Counting the levels of a harmonic trap with a Gaussian plug

In the continuum in three dimensions, H = −½∇² + V(r) (ħ = 1, unit mass), with V(r) = r²/2 + e^(−2r²). For E = 9, 7 and 4.5, limit the number N(ℓ) of levels below E with angular momentum ℓ, and the total Σ(2ℓ + 1)N(ℓ).

Limits and their constants are rounded outwards to the digits shown (lower ones down, upper ones up), before being turned into whole counts; bounds on q may have an extra margin. The tables' limits and the percentages come from the printed numbers.

In t = ln r, N(ℓ) counts the levels of −d²/dt² − q below −λ², where λ = ℓ + ½ and q = r²(E − V)/0.5. At E = 9, q = 18r² − r⁴ − 2r²e^(−2r²), which peaks at r ≈ 3.0 and vanishes at 4.24. As q ≤ 81 ≤ 9.5², only ℓ ≤ 8 can count (Hardy). Each nodal interval needs its own share of ∫q₊^p dt, where q₊ = max(q, 0) (Bargmann for p = 1, otherwise Glaser–Martin–Grosse–Thirring):
∫q₊ dt ≈ 80.500, times 1/2, gives N ≤ 40.26/λ
∫q₊² dt ≈ 4365.6, times 3/16, gives N ≤ 818.6/λ³
∫q₊⁴ dt ≈ 1.9672×10⁷, times 945/8192, gives N ≤ 2270000/λ⁷
Solvable wells in t, with y ∝ r^b, give both limits. Morse's c + A(2y − y²) has ⌈(√A − √(λ² − c))/|b| − ½⌉ levels. A negative count means none. Interval arithmetic proves:
(a) Aimed at ℓ = 0, y = (r/3)² allows q ≥ −1.01 + 82(2y − y²), so N ≥ ⌈4.027 − √(λ² + 1.01)/2⌉.
(b) Aimed at ℓ = 6, y = (r/3)² allows q ≤ 1 + 80(2y − y²), so N ≤ ⌈3.973 − √(λ² − 1)/2⌉ for λ² > 1.
(c) Aimed at ℓ = 0, y = (r/3.1)² allows q ≤ 87(2y − y²), so N ≤ ⌈4.164 − λ/2⌉.
The table has the three integral limits that depend on λ, which are to be rounded down, and the lettered ones, which are to be rounded up. Then come the range that all the limits prove, and the true N from a validated node count.
ℓ | p=1 | p=2 | p=4 | (a) | (b) | (c) | proved | N
0 | 80.6 | 6550 | 291000000 | 3.46 | none | 3.92 | 4 | 4
1 | 26.9 | 243 | 133000 | 3.12 | 3.42 | 3.42 | 4 | 4
2 | 16.2 | 52.4 | 3720 | 2.67 | 2.83 | 2.92 | 3 | 3
3 | 11.6 | 19.1 | 353 | 2.20 | 2.30 | 2.42 | 3 | 3
4 | 8.95 | 8.99 | 60.8 | 1.72 | 1.78 | 1.92 | 2 | 2
5 | 7.32 | 4.93 | 14.92 | 1.23 | 1.27 | 1.42 | 2 | 2
6 | 6.20 | 2.99 | 4.64 | 0.73 | 0.77 | 0.92 | 1 | 1
7 | 5.37 | 1.95 | 1.71 | 0.24 | 0.26 | 0.42 | 1 | 1
8 | 4.74 | 1.34 | 0.71 | −0.26 | −0.24 | −0.08 | 0 | 0
The total is exactly 4 + 12 + 15 + 21 + 18 + 22 + 13 + 15 = 120. For ℓ ≤ 8, Bargmann alone allows 685, and all the integrals 472. Numerically, as λ rises from ½, N drops at λ ≈ 1.939, 3.985, 5.999 and 8.000. These have Σλ ≈ 19.923 and Σλ³ ≈ 798.46, which are 49% and 98% of their Lieb–Thirring limits, 40.26 and 818.6.

At E = 7, q = 14r² − r⁴ − 2r²e^(−2r²), which peaks at r ≈ 2.6 and vanishes at 3.74. As q ≤ 49 ≤ 7.5², only ℓ ≤ 6 can count. The integrals are about 48.500, 1594.3 and 2632740, so N ≤ 24.26/λ, 299.0/λ³ and 303800/λ⁷.
(a) Aimed at ℓ = 0, y = (r/2.6)² allows q ≥ −0.32 + 47(2y − y²), so N ≥ ⌈2.927 − √(λ² + 0.32)/2⌉.
(b) Aimed at ℓ = 0, y = (r/2.8)² allows q ≤ 54(2y − y²), so N ≤ ⌈3.175 − λ/2⌉.
ℓ | p=1 | p=2 | p=4 | (a) | (b) | proved | N
0 | 48.6 | 2400 | 38900000 | 2.54 | 2.93 | 3 | 3
1 | 16.2 | 88.6 | 17800 | 2.12 | 2.43 | 3 | 3
2 | 9.71 | 19.2 | 498 | 1.64 | 1.93 | 2 | 2
3 | 6.94 | 6.98 | 47.3 | 1.15 | 1.43 | 2 | 2
4 | 5.40 | 3.29 | 8.14 | 0.65 | 0.93 | 1 | 1
5 | 4.42 | 1.80 | 1.996 | 0.16 | 0.43 | 1 | 1
6 | 3.74 | 1.09 | 0.62 | −0.34 | −0.07 | 0 | 0
The total is exactly 3 + 9 + 10 + 14 + 9 + 11 = 56.

At E = 4.5, q = 9r² − r⁴ − 2r²e^(−2r²), which peaks at r ≈ 2.1 and vanishes at 3.00. As q ≤ 20.25 ≤ 4.5², only ℓ ≤ 3 can count. The integrals are about 19.750001, 269.50 and 76342, so N ≤ 9.876/λ, 50.54/λ³ and 8807/λ⁷.
(a) Aimed at ℓ = 0, y = (r/2.1)² allows q ≥ −0.4 + 20(2y − y²), so N ≥ ⌈1.736 − √(λ² + 0.4)/2⌉.
(b) Aimed at ℓ = 0, y = (r/2.2)² allows q ≤ 22(2y − y²), so N ≤ ⌈1.846 − λ/2⌉.
ℓ | p=1 | p=2 | p=4 | (a) | (b) | proved | N
0 | 19.8 | 405 | 1130000 | 1.33 | 1.60 | 2 | 2
1 | 6.59 | 14.98 | 516 | 0.92 | 1.10 | 1–2 | 1
2 | 3.96 | 3.24 | 14.5 | 0.44 | 0.60 | 1 | 1
3 | 2.83 | 1.18 | 1.37 | −0.05 | 0.10 | 0–1 | 0
The total, 10, is bracketed by 2 + 3 + 5 = 10 and 2 + 6 + 5 + 7 = 20.

Where the rounded working above lands on a short decimal, the bound is taken one unit further out, to allow for the digits not shown.